Onsager's bound for Tl⁹⁺

In atomic units and in the continuum, 72 electrons around a fixed charge 81 have H = Σ (pᵢ²/2 − 81/rᵢ) + Σ 1/rᵢⱼ, with 2556 pairs. Bound the lowest energy E.

Final and intermediate bounds are rounded outwards (lower ones down, upper ones up), with their coefficients rounded in the safe direction. Gaps and percentages come from the printed numbers.

1. Bare shells. The repulsion is positive and can be dropped. The levels −6561/(2n²), with 2n² places each, fill as 2, 8, 18, 32, 12, so E ≥ −(6561/2)·(2 + 8/4 + 18/9 + 32/16 + 12/25) ≥ −27820.

2. Screened shells. Let v = δ/(e^(δr) − 1). Lowering the centrifugal 1/r² to v² + δv makes −81v solvable (Eckart), with levels −(81/n − nδ/2)²/2 for all ℓ < n. Once n²δ ≥ 162 a level counts as 0, which is higher. Their filled sum is at least
S = −(81 − δ/2)² − 4(81/2 − δ)² − 9(27 − 3δ/2)² − 16(81/4 − 2δ)² = −26244 + 2430δ − 177δ²/2, if δ ≥ 6.48, which unbinds n = 5 and leaves 12 of the 72 at zero energy.
A cloud with potential Q(1/r − v) turns p²/2 − 81/r into Q/81 of the screened operator plus 1 − Q/81 of the bare one, and each is filled separately.

3. Onsager's inequality. The kernel (1 − e^(−μr))/r < 1/r is positive definite, and completing its square about a potential u(r)/r with u(0) = 0 gives Σ 1/rᵢⱼ ≥ Σ u(rᵢ)/rᵢ − ½∫(u′² + u″²/μ²)dr − 36μ. For u = Q(1 − rv) the integral term is Q²(δ + δ³/(5μ²))(15 − π²)/36, and (15 − π²)/36 < 1/7. The best μ/δ is near (Q²/630)^(1/3). Here and below, the rows show the best Q from a scan of integers, and a few others.
Q = 36, μ = 1.3δ: E ≥ (4/9)S − (5/9)·27820 − (1296/7 + 1296/(35·1.3²) + 72·1.3/2)δ ≥ −27120 + 826.1δ − 39.34δ², at least −22800 for δ = 10.
Q = 54, μ = 1.7δ: E ≥ (2/3)S − (1/3)·27820 − (2916/7 + 2916/(35·1.7²) + 72·1.7/2)δ ≥ −26770 + 1113δ − 59δ², at least −21530 for δ = 9.4.
Q = 72, μ = 2δ: E ≥ (8/9)S − (1/9)·27820 − (5184/7 + 5184/(35·2²) + 72·2/2)δ ≥ −26420 + 1310δ − 78.67δ², at least −20970 for δ = 8.3.
Q = 81, μ = 2.2δ: E ≥ S − (6561/7 + 6561/(35·2.2²) + 72·2.2/2)δ ≥ −26250 + 1374δ − 88.5δ², at least −20920 for δ = 7.8.

4. A trial state. For this bound, take the filling 1s² 2p⁶ 2s² 3d¹⁰ 3s² 3p⁶ 4f¹⁴ 4s² 4p⁶ 4d¹⁰ 5g¹², which needn't be the atom's own. Average over determinants and drop exchange. By Newton's theorem each pair repels by at most ⟨1/r⟩ of its later member, so each subshell sees a point charge Z* and can be hydrogenic. Within a nodeless one there is a further factor 1 − C(4n, 2n)/16ⁿ, at most 5/8 for 1s, 0.73 for 2p, 0.78 for 3d, 0.81 for 4f and 0.83 for 5g. Some combination of hydrogenic 3d and 4d is orthogonal to the 3d already chosen, and serves as 4d with energy at most −Z*²/32; likewise for 2s, 3s, 3p, 4s and 4p.
1s²: Z* = 81 − 5/16 = 80.6875, energy −2·80.6875²/2 ≤ −6510
2p⁶: Z* = 81 − 2 − 2.5·0.73 = 77.175, energy −6·77.175²/8 ≤ −4466
2s²: Z* = 81 − 8 − 0.5 = 72.5, energy −2·72.5²/8 ≤ −1314
3d¹⁰: Z* = 81 − 10 − 4.5·0.78 = 67.49, energy −10·67.49²/18 ≤ −2530
3s²: Z* = 81 − 20 − 0.5 = 60.5, energy −2·60.5²/18 ≤ −406
3p⁶: Z* = 81 − 22 − 2.5 = 56.5, energy −6·56.5²/18 ≤ −1064
4f¹⁴: Z* = 81 − 28 − 6.5·0.81 = 47.735, energy −14·47.735²/32 ≤ −996
4s²: Z* = 81 − 42 − 0.5 = 38.5, energy −2·38.5²/32 ≤ −92
4p⁶: Z* = 81 − 44 − 2.5 = 34.5, energy −6·34.5²/32 ≤ −223
4d¹⁰: Z* = 81 − 50 − 4.5 = 26.5, energy −10·26.5²/32 ≤ −219
5g¹²: Z* = 81 − 60 − 5.5·0.83 = 16.435, energy −12·16.435²/50 ≤ −64
The sum is −17884, and rounding up, E ≤ −17880.

Result: −20920 ≤ E ≤ −17880. Relative to the trial state's total binding, 17880, the gaps are 55.6% (no repulsion) and 17.0% (Onsager). Screening with Q = 81 closes 69.4% of the first gap.

Uncertified slack: at Q = 81 and δ = 7.8 the true one-particle levels are 1s² −2972, 2s² −535, 2p⁶ −530, 3s² −117, 3p⁶ −112, 3d¹⁰ −103, 4s² −11, 4p⁶ −7.6, 4d¹⁰ −0.91, with 26 left near zero. They sum to about −12207, against S ≈ −12674, so step 2 loses 467. A numerical mean field with exchange gives −18940, which is 1060 below the trial bound. That leaves 1513 of the gap 3040 to Onsager's step and that estimate's own error.

Second case. Onsager's bound for Ac¹⁷⁺. 72 electrons around a fixed charge 89 have H = Σ (pᵢ²/2 − 89/rᵢ) + Σ 1/rᵢⱼ, with 2556 pairs.

1. Bare shells. The levels −7921/(2n²), with 2n² places each, fill as 2, 8, 18, 32, 12, so E ≥ −(7921/2)·(2 + 8/4 + 18/9 + 32/16 + 12/25) ≥ −33590.

2. Screened shells. Their filled sum is at least
S = −(89 − δ/2)² − 4(89/2 − δ)² − 9(89/3 − 3δ/2)² − 16(89/4 − 2δ)² = −31684 + 2670δ − 177δ²/2, if δ ≥ 7.12, which unbinds n = 5 and leaves 12 of the 72 at zero energy.

3. Onsager's inequality. The kernel (1 − e^(−μr))/r < 1/r is positive definite, and completing its square about a potential u(r)/r with u(0) = 0 gives Σ 1/rᵢⱼ ≥ Σ u(rᵢ)/rᵢ − ½∫(u′² + u″²/μ²)dr − 36μ. The best μ/δ is near (Q²/630)^(1/3).
Q = 36, μ = 1.3δ: E ≥ (36/89)S − (53/89)·33590 − (1296/7 + 1296/(35·1.3²) + 72·1.3/2)δ ≥ −32820 + 826.1δ − 35.80δ², at least −28070 for δ = 12.
Q = 54, μ = 1.7δ: E ≥ (54/89)S − (35/89)·33590 − (2916/7 + 2916/(35·1.7²) + 72·1.7/2)δ ≥ −32440 + 1113δ − 53.70δ², at least −26680 for δ = 10.
Q = 72, μ = 2δ: E ≥ (72/89)S − (17/89)·33590 − (5184/7 + 5184/(35·2²) + 72·2/2)δ ≥ −32050 + 1310δ − 71.60δ², at least −26060 for δ = 9.1.
Q = 79, μ = 2.1δ: E ≥ (79/89)S − (10/89)·33590 − (6241/7 + 6241/(35·2.1²) + 72·2.1/2)δ ≥ −31900 + 1362δ − 78.56δ², at least −26000 for δ = 8.7.

4. A trial state.
1s²: Z* = 89 − 5/16 = 88.6875, energy −2·88.6875²/2 ≤ −7865
2p⁶: Z* = 89 − 2 − 2.5·0.73 = 85.175, energy −6·85.175²/8 ≤ −5441
2s²: Z* = 89 − 8 − 0.5 = 80.5, energy −2·80.5²/8 ≤ −1620
3d¹⁰: Z* = 89 − 10 − 4.5·0.78 = 75.49, energy −10·75.49²/18 ≤ −3165
3s²: Z* = 89 − 20 − 0.5 = 68.5, energy −2·68.5²/18 ≤ −521
3p⁶: Z* = 89 − 22 − 2.5 = 64.5, energy −6·64.5²/18 ≤ −1386
4f¹⁴: Z* = 89 − 28 − 6.5·0.81 = 55.735, energy −14·55.735²/32 ≤ −1359
4s²: Z* = 89 − 42 − 0.5 = 46.5, energy −2·46.5²/32 ≤ −135
4p⁶: Z* = 89 − 44 − 2.5 = 42.5, energy −6·42.5²/32 ≤ −338
4d¹⁰: Z* = 89 − 50 − 4.5 = 34.5, energy −10·34.5²/32 ≤ −371
5g¹²: Z* = 89 − 60 − 5.5·0.83 = 24.435, energy −12·24.435²/50 ≤ −143
The sum is −22344, and rounding up, E ≤ −22340.

Result: −26000 ≤ E ≤ −22340. Relative to the trial state's total binding, 22340, the gaps are 50.4% (no repulsion) and 16.4% (Onsager). Screening with Q = 79 closes 67.5% of the first gap.

Uncertified slack: at Q = 79 and δ = 8.7 the true one-particle levels are 1s² −3625, 2s² −680, 2p⁶ −675, 3s² −172, 3p⁶ −167, 3d¹⁰ −156, 4s² −36, 4p⁶ −32, 4d¹⁰ −24, 4f¹⁴ −11, 5s² −8.6, 5p⁶ −7.3, 5d⁴ −5.2. They sum to about −16306, against (79/89)S − (10/89)·33590 ≈ −17225, so step 2 loses 919. A numerical mean field with exchange gives −23629, which is 1289 below the trial bound. That leaves 1452 of the gap 3660 to Onsager's step and that estimate's own error.